Two-electron density-matrix bounds for triplet SiC at 2.9 Å, (8e, 8o)

The bond is stretched from 1.72 to 2.9 Å. H is the Coulomb Hamiltonian of 8 electrons in the 8 natural orbitals of a ³A₂ CASSCF/cc-pVDZ solution, with 6 inner orbitals (4 a₁, 1 b₁, 1 b₂) kept full. This finite model is defined by its integrals in double precision, and its lower bounds say nothing about the continuum.

Orbitals (C2v labels; main atomic weights):
1 (a₁): σ; Si 3s 79%, C 2s 20%
2 (a₁): σ*; C 2s 78%, Si 3s 19%
3 (a₁): σ; C 2p 51%, Si 3p 49%
4 (b₁), 5 (b₂): π; C 2p 55%, Si 3p 44%
6 (a₁): σ*; Si 3p 50%, C 2p 48%
7 (b₁), 8 (b₂): π*; Si 3p 55%, C 2p 45%

The determinant Φ with occupations |22211000⟩ and unpaired spins up lies at −326.4024 hartree. E is H's lowest triplet eigenvalue, in millihartree (mEh) from there, and −E will be called the correlation energy. How closely does each positivity condition bound E, and what does it forbid?

Energy bounds are rounded outwards (lower ones down, upper ones up). The gaps and percentages that follow come from the printed numbers, and are rounded down where marked ≥.

⟨H⟩ is linear in the one- and two-electron density matrices (the moments), so its minimum under conditions that every state obeys is a lower bound, here certified in interval arithmetic. The minimizing moments are called the optimum. With annihilators a, occupations n = a†a and their total N, ⟨B†B⟩ ≥ 0 for any linear combination B of monomials aa (D), a†a† (Q) or a†a (G). For aaa (T1) or a†aa (T2), the three-electron terms cancel in ⟨B†B + BB†⟩ ≥ 0. With S_z = S = 1, the sum rules are ⟨X(N↑ − 5)⟩ = ⟨X(N↓ − 3)⟩ = ⟨XS₊⟩ = 0 for X = 1 or a†a. They fix 10 ↑↑, 15 ↑↓ and 3 ↓↓ electron pairs, and 3, 15 and 10 hole pairs. The 876 distinct moments fill blocks of these sizes.
operators | A₁ | A₂ | B₁ | B₂
D, Q, ΔS_z = 0 | 24 | 8 | 16 | 16
D, Q, ΔS_z = ±1 | 8 | 4 | 8 | 8
G, ΔS_z = 0 | 48 | 16 | 32 | 32
G, ΔS_z = ±1 | 24 | 8 | 16 | 16
T1, ΔS_z = ±1/2 | 64 | 48 | 56 | 56
T1, ΔS_z = ±3/2 | 12 | 16 | 14 | 14
T2, ΔS_z = ±1/2 | 224 | 144 | 184 | 184
T2, ΔS_z = ±3/2 | 64 | 48 | 56 | 56

H couples Φ by V = 114 mEh to a function with occupations |22200011⟩ that lies Δ = 106 above it, so those two alone reach about Δ/2 − √(V² + Δ²/4) = −73. Full CI (584 ³A₂ functions) gives a state Ψ with the leading weights |22211000⟩ 0.669, |22200011⟩ 0.105, |22000211⟩ 0.045, |22101110⟩ 0.045, |22110101⟩ 0.045, |22011200⟩ 0.044 and occupations 1.966, 1.953, 1.711, 0.808, 0.808, 0.290, 0.232, 0.232. Another triplet lies only about 4.8 mEh higher, so an optimum may resemble a mixture of states more than Ψ. Ψ proves E ≤ −173.39 and is numerically exact, so a lower bound's gap to that is its own slack. Among cheaper upper bounds, CISD (91 functions) gives −139, CISDT (280 functions) gives −150 and CISDTQ (496 functions) gives −171.3, with excitations counted by orbital occupations.

In the ladder, Pauli caps each spin orbital at one electron. An eigenvalue is the least value of a condition's mean square over B with coefficients of norm 1, and the last column has those below −10⁻⁵ of the next two conditions, at each optimum.
conditions | E ≥ | gap | gap over −E | seconds | eigenvalues
D | −4660 | 4486.61 | 2588% | 0.8 | Q −3.0, G −12
D+Pauli | −3419 | 3245.61 | 1872% | 0.6 | Q −1.0, G −4.9
DQ | −1991 | 1817.61 | 1048% | 0.6 | G −2.2, T1 −0.38
DG | −255.3 | 81.91 | 47% | 0.9 | Q −0.097, T1 −0.11
DQG | −215.8 | 42.41 | 24% | 0.9 | T1 −0.038, T2 −0.053
DQG+T1 | −201.8 | 28.41 | 16% | 1.9 | T2 −0.031
DQG+T2 | −184.72 | 11.33 | 6.5% | 9.9 | T1 −0.0095
DQG+T1+T2 | −183.96 | 10.57 | 6.1% | 11 | –

D alone lets orbital 2 [σ*] hold 3.95 electrons, and Pauli closes 28% of the D gap.

The D+Pauli optimum violates Q, for example on orbitals 1 [σ] and 2 [σ*]. Take B₁ = a†₁↑a†₁↓ and B₂ = a†₂↑a†₂↓.
rounded mean of | Ψ | D+Pauli
B₁†B₁ = (1−n₁↑)(1−n₁↓) = 1 − n₁↑ − n₁↓ + n₁↑n₁↓ | 0.011 | 0.048
B₂†B₂ = (1−n₂↑)(1−n₂↓) = 1 − n₂↑ − n₂↓ + n₂↑n₂↓ | 0.017 | −0.012
B₁†B₂ = a₁↓a₁↑a†₂↑a†₂↓ = a†₂↑a†₂↓a₁↓a₁↑ | 0.006 | −1.010
The last column's −0.012 for B₂ is already impossible, and the cross term makes it worse. For B = B₁ + B₂, ⟨B†B⟩ = 0.048 − 0.012 − 2×1.010 = −1.984, against 0.040 in Ψ. In all, Q closes 44% of the D+Pauli gap. Imposing this 2×2 block alone gives E ≥ −3203, or 15% of the gain from Q. All of Q on these 2 orbitals gives E ≥ −2961, or 32% of that gain.

The DQ optimum violates G, for example on orbitals 4 [π] and 7 [π*]. Take B₁ = a†₇↑a₄↓ and B₂ = a†₄↑a₇↓.
rounded mean of | Ψ | DQ
B₁†B₁ = n₄↓(1−n₇↑) = n₄↓ − n₄↓n₇↑ | 0.012 | −0.383
B₂†B₂ = (1−n₄↑)n₇↓ = n₇↓ − n₄↑n₇↓ | 0.014 | −0.383
B₁†B₂ = a†₄↓a₇↑a†₄↑a₇↓ = −a†₄↑a†₄↓a₇↓a₇↑ | 0.000 | 1.117
The last column's −0.383 for B₁ is already impossible, and the cross term makes it worse. For B = B₁ − B₂, ⟨B†B⟩ = −0.383 − 0.383 − 2×1.117 = −3.000, against 0.026 in Ψ. In all, G closes 98% of the DQ gap. Imposing this 2×2 block alone gives E ≥ −1957, or 1.9% of the gain from G. All of G on these 2 orbitals gives E ≥ −1936, or 3.1% of that gain.

The DG optimum violates Q, for example on orbitals 2 [σ*] and 7 [π*]. For B = a†₂↓a†₇↑, B†B = (1−n₂↓)(1−n₇↑) = 1 − n₂↓ − n₇↑ + n₂↓n₇↑ has the mean 0.011 in Ψ, but −0.023 in that optimum. In all, Q closes 48% of the DG gap. Imposing this inequality alone gains next to nothing. All of Q on these 2 orbitals gains next to nothing.

The DQG optimum violates T1, for example on orbitals 1, 3 [σ] and 6 [σ*]. For B = a₆↓a₃↑a₁↑ (braces are anticommutators), {B†, B} = n₁↑n₃↑n₆↓ + (1−n₁↑)(1−n₃↑)(1−n₆↓) = 1 − n₁↑ − n₃↑ − n₆↓ + n₁↑n₃↑ + n₁↑n₆↓ + n₃↑n₆↓ has the mean 0.026 in Ψ, but −0.018 in that optimum. In all, T1 closes 33% of the DQG gap. Imposing this inequality alone gains next to nothing. All of T1 on these 3 orbitals gives E ≥ −215.4, or 2.9% of the gain from T1.

The DQG optimum violates T2, for example on orbitals 3 [σ], 5 [π], 6 [σ*] and 8 [π*]. Take B₁ = a†₃↑a₈↓a₈↑ and B₂ = a†₆↑a₈↓a₅↑.
rounded mean of | Ψ | DQG
{B₁†, B₁} = (1−n₃↑)n₈↑n₈↓ + n₃↑(1−n₈↑)(1−n₈↓) = n₃↑ − n₃↑n₈↑ − n₃↑n₈↓ + n₈↑n₈↓ | 0.724 | 0.633
{B₂†, B₂} = n₅↑(1−n₆↑)n₈↓ + (1−n₅↑)n₆↑(1−n₈↓) | 0.088 | 0.013
{B₁†, B₂} = −[n₈↓ + (1−n₈↓)]a†₆↑a†₈↑a₅↑a₃↑ = −a†₆↑a†₈↑a₅↑a₃↑ | 0.102 | 0.130
In the last column the cross term's size exceeds the Cauchy–Schwarz limit √(0.633×0.013) = 0.091. For B = B₁ − 4B₂, ⟨B†B + BB†⟩ = 0.633 + 16×0.013 − 8×0.130 = −0.199, against 1.316 in Ψ. In all, T2 closes 73% of the DQG gap. Imposing this 2×2 block alone gains next to nothing. All of T2 on these 4 orbitals gives E ≥ −215.0, or 2.6% of the gain from T2.

The DQG+T1 optimum violates T2, for example on orbitals 1 [σ], 2 [σ*] and 3 [σ]. Take B₁ = a†₃↓a₂↑a₁↑ and B₂ = a†₁↓a₂↑a₁↑.
rounded mean of | Ψ | DQG+T1
{B₁†, B₁} = n₁↑n₂↑(1−n₃↓) + (1−n₁↑)(1−n₂↑)n₃↓ = n₃↓ + n₁↑n₂↑ − n₁↑n₃↓ − n₂↑n₃↓ | 0.166 | 0.606
{B₂†, B₂} = n₁↑(1−n₁↓)n₂↑ + (1−n₁↑)n₁↓(1−n₂↑) | 0.001 | 0.000
{B₁†, B₂} = −[n₁↑n₂↑ − (1−n₁↑)(1−n₂↑)]a†₁↓a₃↓ = (1 − n₁↑ − n₂↑)a†₁↓a₃↓ | −0.004 | 0.054
In the last column B₂ has a mean square of about zero, which by Cauchy–Schwarz leaves no room for such a cross term. For B = B₁ − 7B₂, ⟨B†B + BB†⟩ = 0.606 + 49×0.000 − 14×0.054 = −0.150, against 0.271 in Ψ. In all, T2 closes 63% of the DQG+T1 gap. Imposing this 2×2 block alone gains next to nothing. All of T2 on these 3 orbitals gives E ≥ −201.6, or 1.1% of the gain from T2.

The optima's moments, here and above, are uncertified. In this selection, n with no arrow counts both spins, and S is an orbital's spin.
rounded mean of | Ψ | DQG+T1+T2 | DQG+T1 | DQG | DQ
n₁ | 1.966 | 1.947 | 1.927 | 1.894 | 1.000
n₂ | 1.953 | 1.922 | 1.898 | 1.863 | 1.000
n₃ | 1.711 | 1.181 | 1.187 | 1.201 | 1.000
n₄, n₅ | 0.808 | 0.999 | 0.992 | 1.011 | 1.000
n₆ | 0.290 | 0.237 | 0.226 | 0.228 | 1.000
n₇, n₈ | 0.232 | 0.357 | 0.389 | 0.396 | 1.000
a†₆↑a†₆↓a₃↓a₃↑ | −0.250 | −0.120 | −0.117 | −0.125 | −0.880
a†₇↑a†₇↓a₂↓a₂↑ | −0.056 | −0.053 | −0.070 | −0.084 | −0.735
a†₇↑a†₇↓a₁↓a₁↑ | −0.045 | −0.036 | −0.045 | −0.058 | 0.857
S₄·S₅ | 0.183 | 0.063 | 0.072 | 0.044 | 0.063
S₇·S₈ | 0.039 | 0.000 | −0.003 | 0.000 | 0.063

So −183.96 ≤ E ≤ −173.39. CISD provably holds at least 139/215.8 ≥ 64.4% of the correlation energy by DQG, and 139/183.96 ≥ 75.5% by DQG+T1+T2.